Diamagnetism and the Landau bound combined

(a) A particle in the plane has H = Π² + V, where Π = p − A and ħ = 2m = 1. The field curl A is B = 2r², and V = r/2. Enclose its lowest energy E₀ over all angular momenta.
(b) As in (a), with V = r.

Bounds are rounded outwards (lower ones down, upper ones up). Gaps and percentages come from the rounded numbers as printed.

(a) As [Π₁, Π₂] = iB, Π² − B is a square. By the diamagnetic inequality also Π² ≥ div W − W² for any radial field W, with div W = W′ + W/r. Mixing them in shares θ and 1 − θ gives H ≥ U = V + θB + (1 − θ)(div W − W²).

θ = 1 has U = 2r² + r/2, and so E₀ ≥ 0.

θ = 0 with W = 1/2 has
  U = r/2 + (1/(2r) − 1/4) = r/2 − 1/4 + 1/(2r)
  r(U − 3/4) = r²/2 − r + 1/2 = (1/2)(r − 1)² ≥ 0
so E₀ ≥ 3/4 = 0.75.

θ = 1/2 with W = 4r/3 + 1/6 has
  U = r/2 + (1/2)·2r² + (1/2)(−16r²/9 − 4r/9 + 95/36 + 1/(6r)) = r²/9 + 5r/18 + 95/72 + 1/(12r)
  r(U − 13/8) = r³/9 + 5r²/18 − 11r/36 + 1/12 = (r − 1/2)²(r/9 + 1/3) + r²/18 ≥ 0
so E₀ ≥ 13/8 = 1.625.

Upper bound. Take A azimuthal, of size r³/2. Radial states see the potential r⁶/4 + r/2. The state ψ = e^(−a²r²/2) has ⟨rⁿ⁺²⟩/⟨rⁿ⟩ = (n + 2)/(2a²) and ⟨r⟩ = √π/(2a), and kinetic energy a². So ⟨H⟩ = a² + 3/(2a⁶) + √π/(4a), which has a minimum near a = 1.23, and a = 5/4 gives E₀ ≤ 25/16 + 6144/15625 + √π/5 < 2.311.

So 1.625 ≤ E₀ ≤ 2.311, a gap of 37% of ⟨Π²⟩ (1.85). Numerically (uncertified) E₀ ≈ 2.2317. On the same scale the lower bounds 0.000, 0.750 and 1.625 miss it by 121%, 80% and 33%, and the upper by 4.3%.

(b) θ = 1 has U = 2r² + r, and so E₀ ≥ 0.

θ = 0 with W = 1/2 has
  U = r + (1/(2r) − 1/4) = r − 1/4 + 1/(2r)
  r(U − 9/8) = r² − 11r/8 + 1/2 = (r − 11/16)² + 7/256 ≥ 0
so E₀ ≥ 9/8 > 1.12.

θ = 1/3 with W = r + 1/3 has
  U = r + (1/3)·2r² + (2/3)(−r² − 2r/3 + 17/9 + 1/(3r)) = 5r/9 + 34/27 + 2/(9r)
  r(U − 39/20) = 5r²/9 − 373r/540 + 2/9 = (5/9)(r − 5/8)² + r/270 + 1/192 ≥ 0
so E₀ ≥ 39/20 = 1.95.

Upper bound. Take A azimuthal, of size r³/2. Radial states see the potential r⁶/4 + r. The state ψ = e^(−a²r²/2) has ⟨rⁿ⁺²⟩/⟨rⁿ⟩ = (n + 2)/(2a²) and ⟨r⟩ = √π/(2a), and kinetic energy a². So ⟨H⟩ = a² + 3/(2a⁶) + √π/(2a), which has a minimum near a = 1.25, and a = 5/4 gives E₀ ≤ 25/16 + 6144/15625 + 2√π/5 < 2.67.

So 1.95 ≤ E₀ ≤ 2.67, a gap of 39% of ⟨Π²⟩ (1.87). Numerically (uncertified) E₀ ≈ 2.608. On the same scale the lower bounds 0.00, 1.12 and 1.95 miss it by 139%, 80% and 35%, and the upper by 3.3%.